An electron and a repulsive charge in a hard sphere with an electric field

In atomic units and without spin, H = ½p² + 1/r + 0.6z in the continuum ball r < 3, with ψ = 0 at its wall. Enclose E, the lowest level with L_z = 1. Levels are counted within that sector.

Bounds are rounded outwards (lower ones and floors down, upper ones up). Gaps come from the printed numbers.

Split off U = 0.6z, which is at least −1.8 in the ball. The rest separates, and local energies bound its first levels:
level | orbital | at least | with U = −1.8
1 | 2p | 1.720 | −0.080
2 | 3d | 2.382 | 0.582
3 | 4f | 3.214 | 1.414
4 | 3p | 4.083 | 2.283
5 | 5g | 4.197 | 2.397
6 | 4d | 5.267 | 3.467

Try f = r(3 − r)Y(1, 1), where Y(ℓ, m) are normalized spherical harmonics with Condon–Shortley signs.
  zY(1, 1) = r[(√5/5)Y(2, 1)], and ⟨r⟩ = 15/8.
With ⟨½p²⟩ = 7/6 and ⟨1/r⟩ = 7/12, E ≤ 7/6 + 7/12 ≤ 1.750, and the variance is 0.6211. Temple's bound E ≥ ⟨H⟩ − variance/(ρ − ⟨H⟩) needs a floor ρ under level 2 but above ⟨H⟩, and 0.582 is too low.

To raise it, replace U by sU − 1.8(1 − s), so that every level rises with s. A floor ρ for one level then stays valid at larger s. There, each negative root of (H − ρ)v = μ(H − ρ)²v in a basis gives a floor ρ + 1/μ for one of the levels below (Lehmann). With 105 polynomials, and each s chosen beforehand from their Ritz values:
s | floor used | new floors, from level 1 | seconds, given the matrices
0.55 | 3.467 for level 6 | 0.798, 1.557, 2.403, 3.231, 3.389 | 0.004
0.6 | 3.389 for level 5 | 0.868, 1.643, 2.492, 3.313 | 0.004
1 | 3.313 for level 4 | 1.386, 2.306, 3.203 | 0.004
With ρ = 2.306 as the floor for level 2, the single function f gives E ≥ 1.7500 − 0.6211/0.556 ≥ 0.6. Four orthogonal functions, each normalized, do better:
function | row of H | row of H² | coefficient
r(3 − r)Y(1, 1) | 1.7500, 0.5196, 0, 0 | 3.6836, 2.2517, 0.5014, 0.3191 | 10
r²(3 − r)Y(2, 1) | 0.5196, 2.5000, 0.6031, 0.6140 | 2.2517, 8.4402, 9.8897, 3.8461 | −6
r²(3 − r)(r − 21/10)Y(2, 1) | 0, 0.6031, 5.9656, 0.2222 | 0.5014, 9.8897, 56.0573, 3.1663 | 1
r³(3 − r)Y(3, 1) | 0, 0.6140, 0.2222, 3.5139 | 0.3191, 3.8461, 3.1663, 17.6779 | 1
That mixture has ⟨H⟩ ≈ 197.9667/138 ≈ 1.4345, ⟨H²⟩ ≈ 333.6514/138 ≈ 2.4178 and variance 0.360, so 1.02 ≤ E ≤ 1.44.

Lehmann's lower bound is Temple's for the best mixture. Here it and Ritz's upper bound use polynomials in r, x, y and z that vanish at the wall, and Δ ≈ 0.920 is the distance to level 2.
degree | functions | Lehmann from 2.306 | Ritz | gap/Δ | seconds, given the matrices
2 | 1 | 0.6 | 1.8 | 1.3 | 0.003
3 | 3 | 1.05 | 1.49 | 0.48 | 0.003
4 | 6 | 1.367 | 1.406 | 0.042 | 0.003
5 | 10 | 1.3831 | 1.3884 | 0.0058 | 0.003
6 | 15 | 1.38608 | 1.38673 | 7.1e-4 | 0.003
8 | 28 | 1.3865776 | 1.3865859 | 9.0e-6 | 0.003
10 | 45 | 1.386585540 | 1.386585564 | 2.6e-8 | 0.004
The first floor, 0.582, is below E itself.

The best function has ⟨z⟩ ≈ −0.979 (f has 0), and its largest weights are 0.6752 on Y(1, 1), 0.2879 on Y(2, 1), 0.0349 on Y(3, 1), 0.0019 on Y(4, 1) and 5.4e-5 on Y(5, 1) (uncertified).

Scaling the applied field:
factor | steps in s | level 2's floor before | after | lower | upper
0.1 | 1 | 2.202 | 2.382 | 1.71660 | 1.71661
0.3 | 1 | 1.842 | 2.379 | 1.68590 | 1.68591
0.7 | 2 | 1.122 | 2.353 | 1.54510 | 1.54511
1 | 3 | 0.582 | 2.306 | 1.38658 | 1.38659
1.3 | 4 | 0.042 | 2.231 | 1.19569 | 1.19570